Sobolev-type inequalities for a Coulomb-plus-linear potential in five dimensions

(a) A particle in five dimensions has H = −∇² + V with V = r/4 − 2/r (ħ²/2m = 1). E₀ is its lowest energy with angular momentum ℓ = 2. Bound E₀ from below by integrals over the classically allowed region.
(b) As in (a), with V = r/4 − 4/r.
(c) As in (a), with V = r/4 − 6/r.

Bounds are rounded outwards (lower ones down, upper ones up), and integrals are rounded up. Gaps and percentages come from the rounded numbers as printed.

(a) Writing ψ = r²Yf(r), with Y a spherical harmonic, makes f a radial function in 9 dimensions, with ∇²f = f″ + 8f′/r and weight r⁸.

On the line, a well −v binds with energy at most κ², where κ^(2p − 1) = Cₚ∫vᵖ, C₁ = 1/2, C₂ = 3/16 and C₃ = 5/36 (Keller's sharp form of Sobolev's inequality). In the variable ln r, H ≥ μ says that the well r²(μ − V) binds with κ ≤ 7/2. V increases, so for μ = V(R) it is enough that Cₚ∫r^(2p − 1)(μ − V)ᵖ dr over (0, R) is at most (7/2)^(2p − 1).

With r = Rs, μ − V = a(1 − s) + b(1/s − 1), where a = R/4 and b = 2/R. Let Iₚ = ∫r^(2p − 1)(μ − V)ᵖ over (0, R).

I₁ = R²(a/6 + b/2) = R³/24 + R. At R = 4, with each term rounded up, that is at most 2.667 + 4 = 6.667, within the allowed 7, so E₀ ≥ (1/4)·4 − 2/4 = 1/2 = 0.5.

I₂ = R⁴(a²/60 + ab/15 + b²/12) = R⁶/960 + R⁴/30 + R²/3. At R = 7.05, with each term rounded up, that is at most 127.9 + 82.4 + 16.6 = 226.9, within the allowed 686/3, so E₀ ≥ (1/4)·7.05 − 2/7.05 = 16681/11280 > 1.4788.

I₃ = R⁶(a³/504 + 3a²b/280 + 3ab²/140 + b³/60) = R⁹/32256 + 3R⁷/2240 + 3R⁵/140 + 2R³/15. At R = 7.29, with each term rounded up, that is at most 1803 + 1466 + 442 + 52 = 3763, within the allowed 151263/40, so E₀ ≥ (1/4)·7.29 − 2/7.29 > 1.5481.

Upper bound. The mean energy of any trial state is at least E₀. The state f = e^(−a²r²/2) has ⟨rⁿ⁺²⟩/⟨rⁿ⟩ = (n + 9)/(2a²) and ⟨r⟩ = 128/(35√π·a), and kinetic energy 9a²/2. So ⟨H⟩ = 9a²/2 + 32/(35√π·a) − 64a/(35√π), which has a minimum near a = 0.428, and a = 5/12 gives E₀ ≤ 25/32 + 384/(175√π) − 16/(21√π) < 1.5894.

A more flexible state does better. Take f = (1 + r/2)φ with φ = r² e^(−3r/2), so that f′/φ = 2/r − 3r/4. Averaging over the normalized φ², ⟨rⁿ⁺¹⟩/⟨rⁿ⟩ = (n + 13)/3, so ⟨1/r²⟩ = 3/44, ⟨1/r⟩ = 1/4, ⟨r⟩ = 13/3, ⟨r²⟩ = 182/9 and ⟨r³⟩ = 910/9. Then
  norm = ⟨r²/4 + r + 1⟩ = 91/18 + 13/3 + 1 = 187/18
  kinetic = ⟨9r²/16 − 3 + 4/r²⟩ = 91/8 − 3 + 3/11 = 761/88
  potential = ⟨r³/16 + r²/4 − r/4 − 2 − 2/r⟩ = 455/72 + 91/18 − 13/12 − 2 − 1/2 = 187/24
and E₀ ≤ (761/88 + 187/24)/(187/18) = 3255/2057 < 1.5825.

So 1.5481 ≤ E₀ ≤ 1.5825, a gap of 4.2% of the kinetic energy (0.826). Numerically (uncertified) E₀ ≈ 1.57989. On the same scale the lower bounds 0.5000, 1.4788 and 1.5481 miss it by 131%, 12% and 3.8%, and the upper bounds 1.5894 and 1.5825 by 1.2% and 0.32%.

(b) With r = Rs, μ − V = a(1 − s) + b(1/s − 1), where a = R/4 and b = 4/R.

I₁ = R²(a/6 + b/2) = R³/24 + 2R. At R = 2.9, with each term rounded up, that is at most 1.017 + 5.8 = 6.817, within the allowed 7, so E₀ ≥ (1/4)·2.9 − 4/2.9 = −759/1160 > −0.6544.

I₂ = R⁴(a²/60 + ab/15 + b²/12) = R⁶/960 + R⁴/15 + 4R²/3. At R = 6.3, with each term rounded up, that is at most 65.2 + 105.1 + 53 = 223.3, within the allowed 686/3, so E₀ ≥ (1/4)·6.3 − 4/6.3 = 2369/2520 > 0.9400.

I₃ = R⁶(a³/504 + 3a²b/280 + 3ab²/140 + b³/60) = R⁹/32256 + 3R⁷/1120 + 3R⁵/35 + 16R³/15. At R = 6.65, with each term rounded up, that is at most 789 + 1541 + 1115 + 314 = 3759, within the allowed 151263/40, so E₀ ≥ (1/4)·6.65 − 4/6.65 = 11289/10640 > 1.0609.

Upper bound. Take f = φ = r^(4/3) e^(−4r/3), so that f′/φ = 4/(3r) − 4/3. Averaging over the normalized φ², ⟨rⁿ⁺¹⟩/⟨rⁿ⟩ = (3n + 35)/8, so ⟨1/r²⟩ = 2/29, ⟨1/r⟩ = 1/4 and ⟨r⟩ = 35/8. Then
  kinetic = ⟨16/9 − 32/(9r) + 16/(9r²)⟩ = 16/9 − 8/9 + 32/261 = 88/87
  potential = ⟨r/4 − 4/r⟩ = 35/32 − 1 = 3/32
and E₀ ≤ 88/87 + 3/32 = 3077/2784 < 1.1053.

So 1.0609 ≤ E₀ ≤ 1.1053, a gap of 4.3% of the kinetic energy (1.04). Numerically (uncertified) E₀ ≈ 1.10251. On the same scale the lower bounds −0.6544, 0.9400 and 1.0609 miss it by 169%, 16% and 4.0%, and the upper by 0.27%.

(c) With r = Rs, μ − V = a(1 − s) + b(1/s − 1), where a = R/4 and b = 6/R.

I₁ = R²(a/6 + b/2) = R³/24 + 3R. At R = 2, with each term rounded up, that is at most 0.334 + 6 = 6.334, within the allowed 7, so E₀ ≥ (1/4)·2 − 6/2 = −5/2 = −2.5.

I₂ = R⁴(a²/60 + ab/15 + b²/12) = R⁶/960 + R⁴/10 + 3R². At R = 5.6, with each term rounded up, that is at most 32.2 + 98.4 + 94.1 = 224.7, within the allowed 686/3, so E₀ ≥ (1/4)·5.6 − 6/5.6 = 23/70 > 0.3285.

I₃ = R⁶(a³/504 + 3a²b/280 + 3ab²/140 + b³/60) = R⁹/32256 + 9R⁷/2240 + 27R⁵/140 + 18R³/5. At R = 6, with each term rounded up, that is at most 313 + 1125 + 1500 + 778 = 3716, within the allowed 151263/40, so E₀ ≥ (1/4)·6 − 6/6 = 1/2 = 0.5.

Upper bound. Take f = φ = r^(5/4) e^(−3r/2), so that f′/φ = 5/(4r) − 3/2. Averaging over the normalized φ², ⟨rⁿ⁺¹⟩/⟨rⁿ⟩ = (2n + 23)/6, so ⟨1/r²⟩ = 12/133, ⟨1/r⟩ = 2/7 and ⟨r⟩ = 23/6. Then
  kinetic = ⟨9/4 − 15/(4r) + 25/(16r²)⟩ = 9/4 − 15/14 + 75/532 = 351/266
  potential = ⟨r/4 − 6/r⟩ = 23/24 − 12/7 = −127/168
and E₀ ≤ 351/266 − 127/168 = 257/456 < 0.5636.

So 0.5000 ≤ E₀ ≤ 0.5636, a gap of 4.7% of the kinetic energy (1.34). Numerically (uncertified) E₀ ≈ 0.56150. On the same scale the lower bounds −2.5000, 0.3285 and 0.5000 miss it by 228%, 17% and 4.6%, and the upper by 0.16%.